The order of the low levels of LiH₂³⁺ (triangle with sides R and 3R/2 at 120°, R = 1.25 bohr)

Two electrons move in the continuum around fixed nuclei: H(1) is a distance R from Li and H(2) is 3R/2 from it, at an angle of 120°, where R = 1.25. In atomic units Ĥ = h₁ + h₂ + 1/r₁₂, with h = −∇²/2 − 1/r_H(1) − 3/r_Li − 1/r_H(2). Energies omit the nuclear repulsion, 3/1.25 + 3/1.875 + 1/2.724 ≈ 4.367. The point group is Cs, with H(1) at (1.23, 0, 0), Li at (0.03, −0.33, 0) and H(2) at (−1.31, 0.99, 0). Levels are numbered 1¹A′, 2¹A′, … in each sector. How much of their order can be proved?

Bounds are rounded outwards (lower ones down, upper ones up). Gaps come from the printed numbers.

The states of h below −0.59 are counted by the eigenvalues above 1 of its Birman–Schwinger kernel. Expanding that in 1950 Sturmians, with a bound on the rest, shows that eigenvalue number 31 is at most 0.957, so there are only 30: 20×a′ + 10×a″. Gaussian orbitals |i⟩ approximate those, and 10×a′ + 4×a″ more allow for correlation. Bounds on their residuals prove h ≥ Σ eᵢ|i⟩⟨i| − 0.59(1 − P), where P projects on all 44. These are the main ones used below, with their radius about the centre of charge, their mean inverse distance from each kind of centre (which shows where they sit) and their e:

orbital | √⟨r²⟩ | ⟨1/r_H(1)⟩ | ⟨1/r_Li⟩ | ⟨1/r_H(2)⟩ | e
1a′ | 0.658 | 0.82 | 2.99 | 0.53 | −5.847
2a′ | 1.46 | 1.39 | 0.92 | 0.44 | −2.677
3a′ | 1.56 | 0.52 | 0.81 | 1.05 | −2.512
1a″ | 1.54 | 0.63 | 0.86 | 0.48 | −2.182
4a′ | 1.9 | 0.56 | 0.85 | 0.45 | −2.043
5a′ | 2.2 | 0.50 | 0.60 | 0.78 | −1.528

Without repulsion a configuration has its bare energy, the sum of its e. A state with an electron outside P is only known to lie above −5.847 − 0.59 = −6.437, a ceiling on every bound from these orbitals. Bazley's projection restores part of the repulsion: by Cauchy–Schwarz, 1/r₁₂ is at least the operator that is (Q r₁₂ Q)⁻¹ on a set Q of configurations and 0 elsewhere, so that replacement lowers every level. Here Q holds all 1936 products, and the true Ĥ in the same space gives upper bounds (37 s). Each gap is relative to the level's distance below the one-electron ion at −5.843.

level | leading configuration (uncertified) | its bare energy | lower | upper | gap
1¹A′ | (1a′)² 96% | −5.847 − 5.847 = −11.694 | −10.088 | −9.963 | 3.0%
1³A′ | 1a′ 2a′ 97% | −5.847 − 2.677 = −8.524 | −7.799 | −7.782 | 0.88%
2³A′ | 1a′ 3a′ 95% | −5.847 − 2.512 = −8.359 | −7.731 | −7.720 | 0.59%
2¹A′ | 1a′ 2a′ 56% | −5.847 − 2.677 = −8.524 | −7.713 | −7.686 | 1.5%
3¹A′ | 1a′ 3a′ 54% | −5.847 − 2.512 = −8.359 | −7.634 | −7.592 | 2.4%
1³A″ | 1a′ 1a″ 95% | −5.847 − 2.182 = −8.029 | −7.330 | −7.315 | 1.0%
1¹A″ | 1a′ 1a″ 91% | −5.847 − 2.182 = −8.029 | −7.266 | −7.240 | 1.9%
3³A′ | 1a′ 4a′ 94% | −5.847 − 2.043 = −7.890 | −7.242 | −7.229 | 0.94%
4¹A′ | 1a′ 4a′ 89% | −5.847 − 2.043 = −7.890 | −7.171 | −7.145 | 2.0%
4³A′ | 1a′ 5a′ 89% | −5.847 − 1.528 = −7.375 | −6.871 | −6.854 | 1.7%
5¹A′ | 1a′ 5a′ 77% | −5.847 − 1.528 = −7.375 | −6.853 | −6.833 | 2.0%

The same calculation puts every other level at −6.786 or above, so exactly 6·1 + 5·3 = 21 states lie lower, counting each level's spin and spatial degeneracy. The proved order is 1¹A′ < 1³A′ < 2³A′ < 2¹A′ < 3¹A′ < 1³A″ < {1¹A″, 3³A′} < 4¹A′ < 4³A′ < 5¹A′, with overlapping enclosures in braces. Repulsion puts 2³A′ below 2¹A′, although 1a′ 3a′ starts 0.165 above 1a′ 2a′.

Separate Temple–Lehmann bounds with correlated Gaussians narrow 1¹A′ to [−9.97239554, −9.97238610], 1³A′ to [−7.78989, −7.78453] and 1³A″ to [−7.317871, −7.317497].

Where one configuration makes up at least half of both a triplet and a singlet of the same symmetry, the best of these enclosures test Hund's rule. The means are those of the pure configuration in each spin:

configuration | levels | ⟨r₁₂⟩ | ⟨1/r₁₂⟩ | singlet − triplet | lower level
1a′ 2a′ | 1³A′, 2¹A′ | 1.51, 1.39 | 0.770, 0.949 | [0.07153, 0.10389] | triplet
1a′ 3a′ | 2³A′, 3¹A′ | 1.73, 1.66 | 0.675, 0.805 | [0.086, 0.139] | triplet
1a′ 1a″ | 1³A″, 1¹A″ | 1.57, 1.46 | 0.760, 0.899 | [0.051497, 0.077871] | triplet
1a′ 4a′ | 3³A′, 4¹A′ | 1.71, 1.64 | 0.697, 0.841 | [0.058, 0.097] | triplet
1a′ 5a′ | 4³A′, 5¹A′ | 2.19, 2.17 | 0.548, 0.597 | [0.001, 0.038] | triplet